Rotational levels of ⁶³Cu⁷⁹Br up to J = 80

For the ¹Σ⁺ state of ⁶³Cu⁷⁹Br, let ρ = r/(2.223 Å) > 0 be the scaled bond length and z = 1 − 1/ρ. At rotational quantum number J, in cm⁻¹,

H_J = 0.09743(−d²/dρ² + J(J + 1)/ρ²) + V, V = 222300z² − 248000z³ − 75000z⁴ − 557000z⁵ + 11000000z⁶.

The constant B = 0.09743 belongs to the reduced mass 35.011 u. V was fitted to CCSD(T)/def2-TZVPP energies from 2.02 to 2.53 Å (rms error 0.6 cm⁻¹ about its unrounded minimum) and made to keep a single well outside that range; the rounded numbers define H_J.

Bound the lowest eigenvalue E(J) for J ≤ 80, and the rotational constant B₀ = 0.09743⟨1/ρ²⟩ of the J = 0 state. All claims are about this model, not about experiment.

Bounds, including the coefficients of linear ones, the range of B₀'s percentage change and any figure marked "at least", are rounded outwards (lower ones down, upper ones up). Gaps and percentages come from the printed numbers.

By Sturm's theorem V ≥ 182800z² for all z < 1. The right side is Kratzer's potential, 182800/ρ² − 365600/ρ + 182800. Its 1/ρ² term joins the centrifugal one, leaving a Coulomb problem at any J. With g = 182800/0.09743 = 1876218.82 and n = ½ + √(g + (J + ½)²),

E(J) ≥ 182800·(1 − g/n²).

At J = 0, n = 1370.251464 and E ≥ 133.4; at J = 80, n = 1372.614818 and E ≥ 761.8. The curve 183000(z − 0.0003)² − 1, also under V and with its own g = 1878271.58, gives a lower bound β on the next level when n is raised by 1.

Trial functions ρ^p exp(−bρ) have rational moments. For J = 0 take p = 1511.8 and b = 1510, so that (3023.6 − k)⟨zᵏ⁺¹⟩ = (3.6 − 2k)⟨zᵏ⟩ + k⟨zᵏ⁻¹⟩ and ⟨z⟩ = 0.00119, ⟨z²⟩ = 0.000331471, ⟨z³⟩ = 7.442×10⁻⁷, ⟨z⁴⟩ = 3.29×10⁻⁷, ⟨z⁵⟩ = 5.07×10⁻¹⁰ and ⟨z⁶⟩ = 5.43×10⁻¹⁰. The kinetic energy is 0.09743·1510²/3022.6 = 73.4964 and ⟨V⟩ = 73.6861 − 0.1846 − 0.0246 − 0.0003 + 0.0060. The sum ε, rounded up below, is an upper bound, and with the variance σ² Temple's lower bound is ε − σ²/(β − ε).

J | Kratzer's bound | p | b | ε | σ² | β | Temple's bound
0 | 133.4 | 1511.8 | 1510 | 146.979 | 13.6 | 398.7 | 146.924
20 | 174.2 | 1509.1 | 1507 | 187.806 | 13.7 | 439.4 | 187.751
40 | 292.8 | 1508.9 | 1506 | 306.313 | 13.6 | 557.7 | 306.258
60 | 488.9 | 1507.3 | 1503 | 502.250 | 13.6 | 753.2 | 502.195
80 | 761.8 | 1506.1 | 1500 | 775.202 | 13.5 | 1025.4 | 775.147

At J = 80 the gap between the bounds, relative to the rotational energy 628.2, is 2.1% with Kratzer's curve (200 ms) and 0.0088% with Temple's (70 ms, given β). Mixing in the powers ρ^(p−2) to ρ^(p+2) gives [775.186009, 775.186024], or 2.4×10⁻⁶% (4 ms, given β, p and b), and with ρ^(p−4) to ρ^(p+4) the gap is 1.6×10⁻⁷% (6 ms). Those nine functions give 146.963224 ≤ E(0) ≤ 146.963225, 187.790131 ≤ E(20) ≤ 187.790132, 306.297099 ≤ E(40) ≤ 306.297100, 502.233897 ≤ E(60) ≤ 502.233898 and 775.186021 ≤ E(80) ≤ 775.186022.

H_J is linear in λ = J(J + 1), so E is a minimum of linear functions and concave in λ. It lies above the chord from λ = 0 to 6480, and below the line given by the J = 0 trial function, whose ⟨1/ρ²⟩ is 3020²/(3023.6·3022.6). For all 81 values of J at once,

146.963 + 0.0969479λ ≤ E(J) ≤ 146.979 + 0.0972303λ.

At J = 40 (λ = 1640) this reads 305.957556 ≤ E ≤ 306.436692. The chord loses 0.34 there, against 13 for Kratzer's curve.

B₀ is the slope at λ = 0, so it lies between the slopes of the chords on either side. The operator is just as well defined for the unphysical λ = ±¼. Thirteen functions give E ≥ 146.9389186527 at λ = −¼, E ≤ 146.9632248708 at 0 and E ≥ 146.9875310835 at ¼, so 0.097224850 ≤ B₀ ≤ 0.097224873. Zero-point motion thus changes the rotational constant of ⁶³Cu⁷⁹Br by −0.2106% to −0.2105%. Dunham's first-order estimate, with ω = 2√(0.09743·222300) and a₁ = −248000/222300 − 2, is B + 3B²(1 + a₁)/ω = 0.097225310, too high by at least 4.3×10⁻⁷.

Concavity also makes the rigid rotor E(0) + B₀λ an upper bound. Its certified excess, beside the usual centrifugal estimate (0.09743²/222300)λ², is:

J | excess | estimate
20 | [0.007529, 0.007541] | 0.0075326
40 | [0.114878, 0.114918] | 0.1148507
60 | [0.572277, 0.572364] | 0.572016
80 | [1.79423, 1.79439] | 1.79306

At J = 80 the estimate is too low by at least 0.0011.

Gaps and ratios use the printed bounds unless stated. Intermediate decimals and uncertified values are each rounded from full precision.